A ground-state bootstrap for the cluster–Ising chain

Each site n ∈ ℤ has a spin ½, with Pauli matrices Xₙ, Yₙ, Zₙ, and

H = Σₙ [−XₙZₙ₊₁Xₙ₊₂ + 1.5 YₙYₙ₊₁].

Without a trial state, bound ⟨XₙZₙ₊₁Xₙ₊₂⟩ and the energy per site, e, in every translation-invariant ground state.

Bounds are rounded outwards (lower ones down, upper ones up). Widths and percentages come from the printed bounds.

A ground state is stationary and no local operator A can lower its energy, so ⟨[H, A]⟩ = 0 and ⟨A†[H, A]⟩ ≥ 0. Here

[H, Xₙ] = 2i(−1.5Yₙ₋₁Zₙ − 1.5ZₙYₙ₊₁ − Xₙ₋₁YₙXₙ₊₁),
[H, Yₙ] = 2i(−Xₙ₋₂Zₙ₋₁Zₙ + Xₙ₋₁XₙXₙ₊₁ − ZₙZₙ₊₁Xₙ₊₂),
[H, Zₙ] = 2i(1.5Yₙ₋₁Xₙ + 1.5XₙYₙ₊₁ + Xₙ₋₂Zₙ₋₁Yₙ + YₙZₙ₊₁Xₙ₊₂).

A semidefinite program over locally translation-invariant density matrices on three spins gives only ⟨XₙZₙ₊₁Xₙ₊₂⟩ ≥ −1. Each line adds one equation, or the real part of one inequality, rescaled and with its strings translated to the origin. It was picked for its gain and brevity, from up to 12 violated ones tried at that step. Its value at the previous optimum and the program's new bound follow. Any last steps that gained almost nothing are left out.
- A = Y₁Y₂: ⟨X₁Z₂X₃⟩ ≥ 0 (was −1.00), and now ⟨XₙZₙ₊₁Xₙ₊₂⟩ ≥ −0.001.

Starting afresh from e ≤ 2.501:
- A = X₂ + 2iY₁Z₂: ⟨15Y₁Y₂ + 6Y₁Y₃ − 13X₁Z₂X₃ − 4Z₁X₂X₃⟩ ≤ −6 (was 38.00), and now e ≤ 0.236.
- A = X₁Z₂ − Z₁X₂: ⟨3Y₁Y₂ − 3Y₁Y₃ − X₁Z₂X₃⟩ ≤ 0 (was 3.24), and now e ≤ −0.166.
- A = X₁ + iZ₁Y₂: ⟨6Y₁Y₂ + 3Y₁Y₃ − 2X₁X₂Z₃ − 4X₁Z₂X₃⟩ ≤ −3 (was −0.89), and now e ≤ −0.337.
No short condition was found that clearly improves ⟨XₙZₙ₊₁Xₙ₊₂⟩ ≤ 1.

The state may be averaged over complex conjugation and over the Pauli strings that commute with H, which settles many equations. With the remaining ones that fit the window (for single strings A within it), and the inequalities of all A on k adjacent spins, the bounds are as follows. Widths are those of e, relative to the estimate |e| ≈ 1.67192 from the trial state below.

spins | k | equations | ⟨XₙZₙ₊₁Xₙ₊₂⟩ | e | width / |e| | time
3 | 2 | 0 | −0.001 to 1 | −2.501 to −0.472 | 121% | 0.07 s
4 | 2 | 0 | −0.001 to 1 | −1.803 to −0.472 | 80% | 0.08 s
5 | 3 | 0 | 0.111 to 0.953 | −1.803 to −0.954 | 51% | 0.2 s
6 | 4 | 16 | 0.228 to 0.726 | −1.803 to −1.176 | 38% | 2 s
7 | 4 | 56 | 0.247 to 0.676 | −1.716 to −1.272 | 27% | 20 s

A matrix-product state of bond dimension 32 has ⟨XₙZₙ₊₁Xₙ₊₂⟩ = 0.3559 and proves e ≤ −1.67192. On seven spins:

conditions | ⟨XₙZₙ₊₁Xₙ₊₂⟩
equations only | −0.869 to 0.869
equations, k = 1 | −0.001 to 0.869
equations, k = 2 | −0.001 to 0.869
equations, k = 3 | 0.144 to 0.706
equations, k = 4 | 0.247 to 0.676
e ≤ −1.67192 only | 0.250 to 0.656
equations, k = 4, e ≤ −1.67192 | 0.329 to 0.517

On seven spins positivity alone gives e ≥ −1.716, and commutators add nothing to these digits. Without a trial state, the best bounds are 0.247 ≤ ⟨XₙZₙ₊₁Xₙ₊₂⟩ ≤ 0.676 and −1.716 ≤ e ≤ −1.272. They come from the first table's row for seven spins. The programs' certificates are not printed.